Lehmann's bounds on four ¹Σ⁺ levels of HeH₄⁴⁺ (line, R = 2 bohr)

Two electrons move in the continuum around fixed nuclei: He, H(1), H(2), H(3) and H(4) lie on a line in that order, with spacing R, where R = 2. In atomic units Ĥ = h₁ + h₂ + 1/r₁₂, with h = −∇²/2 − 2/r_He − 1/r_H(1) − 1/r_H(2) − 1/r_H(3) − 1/r_H(4). Energies omit the nuclear repulsion, 3·1/2 + 2/2 + 2·1/4 + 2/4 + 1/6 + 2/6 + 2/8 = 4.25. The point group is C∞v, of whose rotations about the z axis only multiples of 45° are used to sort the states. In the sector ¹Σ⁺ (totally symmetric), the levels are E₀ ≤ E₁ ≤ …, with each multiplet counted once. Enclose the lowest few together.

Energy bounds are rounded outwards (lower ones and ρ down, upper ones up), and certified gaps are rounded up. Heights above E₀ and their percentages come from the printed bounds.

The states of h below −0.85 are counted by the eigenvalues above 1 of its Birman–Schwinger kernel. Expanding that in 1925 Sturmians, with a bound on the rest, shows that eigenvalue number 24 is at most 0.982, so there are only 23: 9×σ + 5×π + 2×δ. Gaussian orbitals |i⟩ approximate those, and 5×σ + 3×π more allow for correlation. Bounds on their residuals prove h ≥ Σ eᵢ|i⟩⟨i| − 0.85(1 − P), where P projects on all 34. These are the main ones used below, with their radius about the centre of charge, their mean inverse distance from each kind of centre (which shows where they sit) and their e:

orbital | √⟨r²⟩ | ⟨1/r_He⟩ | ⟨1/r_H(1)⟩ | ⟨1/r_H(2)⟩ | ⟨1/r_H(3)⟩ | ⟨1/r_H(4)⟩ | e
1σ | 3.31 | 1.93 | 0.56 | 0.26 | 0.17 | 0.13 | −3.0724
2σ | 1.76 | 0.40 | 0.82 | 0.85 | 0.43 | 0.23 | −2.3437
3σ | 2.65 | 0.35 | 0.62 | 0.54 | 0.78 | 0.38 | −2.0834
4σ | 3.18 | 0.31 | 0.48 | 0.67 | 0.59 | 0.57 | −1.7794
5σ | 4.1 | 0.23 | 0.30 | 0.42 | 0.61 | 0.81 | −1.3969

Without repulsion a configuration has its bare energy, the sum of its e. A state with an electron outside P is only known to lie above −3.0724 − 0.85 = −3.9224, a ceiling on every bound from these orbitals. Bazley's projection restores part of the repulsion: by Cauchy–Schwarz, 1/r₁₂ is at least the operator that is (Q r₁₂ Q)⁻¹ on a set Q of configurations and 0 elsewhere, so that replacement lowers every level.

Alone in Q, a configuration is lifted by 1/⟨r₁₂⟩, which is less than its true ⟨1/r₁₂⟩, while the others stay at their bare energies. The lowest few are:

sector | configuration | bare | ⟨r₁₂⟩ | bare + 1/⟨r₁₂⟩ | ⟨1/r₁₂⟩
¹Σ⁺ | (1σ)² | −3.0724 − 3.0724 = −6.1448 | 1.154 | −5.28 | 1.20
¹Σ⁺ | 1σ 2σ | −3.0724 − 2.3437 = −5.4161 | 3.294 | −5.11 | 0.422
¹Σ⁺ | 1σ 3σ | −3.0724 − 2.0834 = −5.1558 | 4.455 | −4.93 | 0.363
¹Σ⁺ | 1σ 4σ | −3.0724 − 1.7794 = −4.8518 | 5.076 | −4.65 | 0.316
¹Σ⁺ | (2σ)² | −2.3437 − 2.3437 = −4.6874 | 2.215 | −4.24 | 0.621
¹Σ⁺ | 1σ 5σ | −3.0724 − 1.3969 = −4.4693 | 6.349 | −4.31 | 0.236
¹Σ⁺ | 2σ 3σ | −2.3437 − 2.0834 = −4.4271 | 2.286 | −3.99 | 0.621

That projection supplies a ρ ≤ Eₙ. Take the lowest n Ritz functions ψ of K correlated Gaussians, with upper bounds λ and residuals r = (Ĥ − λ)ψ. If their matrix of (Ĥ − x)(Ĥ − ρ) has k negative eigenvalues, then at least k levels lie between x and ρ, so Eₙ₋ₖ > x. That is Lehmann's bound. Even with half its kinetic energy, h is certified to stay above −6.7. So with T the electrons' kinetic energy and any s > 0, Ĥ + c ≥ (T + s)/2 for c = 13.4 + s/2. Dividing the product by Ĥ + c gives a weighted bound, in which (ρ + c)μ takes the place of ‖r‖² when x is near λ, for a certified μ ≥ 2⟨r|(T + s)⁻¹|r⟩. For comparison, "one by one" estimates the gap from applying that to single functions from the top down, each taking as its ρ the better of the result for the level above and Bazley's bound on it.

¹Σ⁺ has 14·15/2 (σ⊗σ) + 8·9/2 (π⊗π) + 2·3/2 (δ⊗δ) = 144 configurations. With Q made from the lowest orbitals:

orbitals | size of Q | E₀ ≥ | E₁ ≥ | E₂ ≥ | E₃ ≥ | E₄ ≥
1 | 1 | −5.4161 | −5.2782 | −5.1558 | −4.8518 | −4.6874
2 | 3 | −5.2889 | −5.1558 | −5.0759 | −4.8518 | −4.4693
3 | 6 | −5.2868 | −5.0931 | −4.8518 | −4.8265 | −4.4693
4 | 10 | −5.2847 | −5.0927 | −4.8322 | −4.5504 | −4.4693
7 | 16 | −5.2823 | −5.0924 | −4.8319 | −4.5391 | −4.3593
11 | 31 | −5.2674 | −5.0892 | −4.8299 | −4.5377 | −4.2644
23 | 63 | −5.2635 | −5.0878 | −4.8274 | −4.5320 | −4.2506
28 | 102 | −5.2525 | −5.0855 | −4.8254 | −4.5253 | −4.2410
34 | 144 | −5.2265 | −5.0751 | −4.8166 | −4.5155 | −4.2361

Take n = 4, ρ = −4.237, s = 5 and c = 15.9. In brackets is each Ritz value's gap to its weighted lower bound, with both rounded outwards:

K | λ₀ | λ₁ | λ₂ | λ₃ | seconds
8 | −5.074 (8.221) | −4.911 (3.337) | −4.621 (2.589) | −4.289 (2.572) | 0.1
16 | −5.151 (3.087) | −5.003 (1.327) | −4.728 (1.167) | −4.404 (1.423) | 0.3
32 | −5.174 (0.781) | −5.031 (0.405) | −4.775 (0.570) | −4.463 (0.850) | 0.7
64 | −5.184 (0.049) | −5.043 (0.069) | −4.789 (0.130) | −4.481 (0.327) | 1.9
128 | −5.1864 (0.0071) | −5.046 (0.011) | −4.792 (0.020) | −4.484 (0.052) | 6.6
256 | −5.18669 (0.00085) | −5.0464 (0.0013) | −4.7928 (0.0023) | −4.4851 (0.0071) | 31

At K = 256, the certified gaps compare with the estimates from the matrix's diagonal alone:

level | ‖r‖²/(ρ − λ) | unweighted gap | μ(ρ + c)/(ρ − λ) | weighted gap | one by one
E₀ | 0.264/0.94969 ≈ 0.28 | 0.49 | 6.89×10⁻⁵·11.663/0.94969 ≈ 0.00085 | 0.00085 | 0.0055
E₁ | 0.272/0.8094 ≈ 0.34 | 0.41 | 8.36×10⁻⁵·11.663/0.8094 ≈ 0.0012 | 0.0013 | 0.0037
E₂ | 0.275/0.5558 ≈ 0.49 | 0.59 | 0.000109·11.663/0.5558 ≈ 0.0023 | 0.0023 | 0.0041
E₃ | 0.290/0.2481 ≈ 1.2 | 0.80 | 0.000147·11.663/0.2481 ≈ 0.0069 | 0.0071 | 0.0069

Unweighted, λ − ‖r‖²/(ρ − λ) is lower for the top function (about −5.69) than for the first (−5.47), and counting down from ρ gives the lowest bound to E₀.

level | leading configurations (uncertified) | best enclosure | height above E₀
E₀ | 1σ 2σ 49%, (1σ)² 47% | [−5.18754, −5.18669] | —
E₁ | 1σ 3σ 42%, (1σ)² 31% | [−5.0477, −5.0464] | [0.13899, 0.14114] (±0.77%)
E₂ | 1σ 4σ 39%, 1σ 3σ 34% | [−4.7951, −4.7928] | [0.39159, 0.39474] (±0.40%)
E₃ | 1σ 4σ 46%, 1σ 5σ 23% | [−4.4922, −4.4851] | [0.69449, 0.70244] (±0.57%)